Building a superpotential for the hyperbolic screened Coulomb potential in four dimensions, one function at a time

In the continuum in four dimensions, H = −½∇² + V(r) in atomic units, with V(r) = −0.05/sinh(0.05r). Bound the lowest level E with ℓ = 0 and with ℓ = 2 by factorizing H. Errors are relative to the binding energy.

Bounds are rounded outwards (lower ones down, upper ones up). Errors come from the printed numbers, unless stated otherwise; those marked "under" are worst cases, rounded up.

For ℓ = 0 and any φ(r), let A = d/dr − 3/(2r) + φ. On reduced radial functions H = ½A†A + L, where L = V + ½(φ′ + 3φ/r − φ²), so E ≥ inf L (Barta), as A†A ≥ 0. If the solution of Au = 0 has a finite norm and energy, it gives the upper bound ⟨L⟩. Maximizing inf L is a convex problem. Of 27 candidate terms, each step adds the one that does best and can be rounded and proved in interval arithmetic, with near ties going to the shorter formula. A few of the others, picked by rank, are compared with it, using unrounded and uncertified optima. The tables give each step's bounds, L at a few radii, and the time to round and prove the lower bound. Errors are measured from the middle of the node count's interval.

1. Alone, a constant leaves an error of 0.60%. Using 1/(10 + r) instead would make it 22 times as large, and using e^(−0.1r) instead would make it 27 times as large. With φ = 2/3, L = 1/r − 2/9 − 0.05/sinh(0.05r) ≥ −0.2223, tightest at r = 0 and ∞. Here u = r^(3/2) exp(−2r/3).
2. Adding 1/(10 + r) removes 68% of the error. That gain would be 98% as large with e^(−0.1r), 50% with 1/r and under 1% with r e^(−r). With φ = 0.6654 + 0.03/(10 + r), L = 0.9981/r − 0.22137858 − 0.05/sinh(0.05r) + 0.045/(r(10 + r)) − 0.019962/(10 + r) − 0.01545/(10 + r)² ≥ −0.2214, tightest at r ≈ 2.1 and ∞. Here u = r^(3/2) (10 + r)^(−0.03) exp(−0.6654r).
3. Adding r/(100 + r²) removes 91% of the error. That gain would be 98% as large with r e^(−0.01r²), 85% with e^(−0.2r) and under 1% with 1/r. With φ = 0.66 + 0.067/(10 + r) + 0.1187r/(100 + r²), L = 0.99/r − 0.2178 − 0.05/sinh(0.05r) + 0.1005/(r(10 + r)) − 0.04422/(10 + r) + 0.2374/(100 + r²) − 0.078342r/(100 + r²) − 0.0357445/(10 + r)² − 0.0079529r/((10 + r)(100 + r²)) − 0.125744845r²/(100 + r²)² ≥ −0.221018, tightest at r ≈ 0.62 and 3.5.
4. Adding r e^(−0.04r²) removes 67% of the error. That gain would be 97% as large with r/√(25 + r²). With φ = 0.6648 + 0.0193/(10 + r) + 0.097r/(100 + r²) − 0.000224r e^(−0.04r²), φ′ = −0.0193/(10 + r)² − 0.097(10 + r)(r − 10)/(100 + r²)² + 0.00000896(2r² − 25)e^(−0.04r²) and L ≥ −0.220993, tightest at r ≈ 1.5 and 4.2.
5. Adding r e^(−0.01r²) removes 82% of the error. That gain would be 68% as large with r/(25 + r²). With φ = 0.6648 + 0.0191/(10 + r) + 0.253r/(100 + r²) − 0.000193r e^(−0.04r²) − 0.0015727r e^(−0.01r²), φ′ = −0.0191/(10 + r)² − 0.253(10 + r)(r − 10)/(100 + r²)² + 0.00000772(2r² − 25)e^(−0.04r²) + 0.000031454(r² − 50)e^(−0.01r²) and L ≥ −0.2209827, tightest at r ≈ 1.5 and 4.4.

A validated node count gives −0.220980431 < E < −0.220980429.
step | lower | error | upper | error | L(0.5) | L(1.5) | L(2.7) | L(4.5) | L(8) | time
1 | −0.2223 | 0.60% | −0.2209783 | 0.00096% | −0.2220 | −0.2216 | −0.2211 | −0.2204 | −0.2190 | 10 ms
2 | −0.2214 | 0.19% | −0.22097946 | 0.00044% | −0.21844 | −0.22126 | −0.22131 | −0.22070 | −0.21919 | 30 ms
3 | −0.221018 | 0.017% | −0.220980354 | 0.000034% | −0.221014 | −0.220996 | −0.221008 | −0.220992 | −0.220342 | 60 ms
4 | −0.220993 | 0.0057% | −0.220980413 | 7.7×10⁻⁶% | −0.220925 | −0.220992 | −0.220988 | −0.220991 | −0.220707 | 0.1 s
5 | −0.2209827 | 0.0010% | −0.2209804300 | under 5×10⁻⁷% | −0.2209391 | −0.2209826 | −0.2209811 | −0.2209827 | −0.2209664 | 0.1 s

Refitting without one term multiplies the final unrounded error by 280 (a constant), 570 (1/(10 + r)), 8.0 (r/(100 + r²)), 8.7 (r e^(−0.04r²)) and 5.3 (r e^(−0.01r²)). At step 3 the dual optimum (uncertified), the lowest-energy distribution that these terms can't rule out, puts probabilities 0.153 and 0.847 at r ≈ 0.820 and 3.28. Its ⟨r⟩ ≈ 2.90 and ⟨V⟩ ≈ −0.444 compare with the true 2.99 and −0.444.

For ℓ = 2, L = V + ½(φ′ + 7φ/r − φ²).

1. Alone, 1/(50 + r) leaves an error of 8.6%. Using e^(−0.02r) instead would make it 1.2 times as large, and using a constant instead would make it 1.8 times as large. With φ = 18/(50 + r), L = −0.05/sinh(0.05r) + 63/(r(50 + r)) − 171/(50 + r)² ≥ −0.0386, tightest at r ≈ 11. Here u = r^(7/2) (50 + r)⁻¹⁸.
2. Adding r/(2500 + r²) removes 99% of the error. That gain would be 99.8% as large with r e^(−0.0004r²). With φ = 14.63/(50 + r) + 14.1r/(2500 + r²), L = −0.05/sinh(0.05r) + 51.205/(r(50 + r)) + 56.4/(2500 + r²) − 114.33345/(50 + r)² − 206.283r/((50 + r)(2500 + r²)) − 113.505r²/(2500 + r²)² ≥ −0.035583, tightest at r ≈ 9.3 and 19. Here u = r^(7/2) (2500 + r²)^(−7.05) (50 + r)^(−14.63).
3. Adding a constant removes 69% of the error. That gain would be 96% as large with r/(100 + r²). With φ = 2/(50 + r) + 4.44r/(2500 + r²) + 0.24744, L = 0.86604/r − 0.0306132768 − 0.05/sinh(0.05r) + 7/(r(50 + r)) − 0.49488/(50 + r) + 17.76/(2500 + r²) − 1.0986336r/(2500 + r²) − 3/(50 + r)² − 8.88r/((50 + r)(2500 + r²)) − 14.2968r²/(2500 + r²)² ≥ −0.035552, tightest at r ≈ 9.8 and 24.

A validated node count gives −0.0355380676 < E < −0.0355380675.
step | lower | error | upper | error | L(4) | L(8.6) | L(13) | L(18) | L(30) | time
1 | −0.0386 | 8.6% | −0.03486 | 1.9% | −0.0153 | −0.0376 | −0.0379 | −0.0342 | −0.0240 | 10 ms
2 | −0.035583 | 0.13% | −0.03553781 | 0.00072% | −0.03443 | −0.035578 | −0.035557 | −0.035576 | −0.035012 | 30 ms
3 | −0.035552 | 0.039% | −0.035538055 | 0.000035% | −0.035216 | −0.035548 | −0.035544 | −0.035543 | −0.035528 | 50 ms

At step 3 the dual optimum (uncertified), the lowest-energy distribution that these terms can't rule out, puts probabilities 0.7696 and 0.2304 at r ≈ 10.05 and 24.80. Its ⟨r⟩ ≈ 13.4 and ⟨V⟩ ≈ −0.0807 compare with the true 13.2 and −0.0807.

These factorizations alone put the excitation energy between 0.185428 and 0.185445.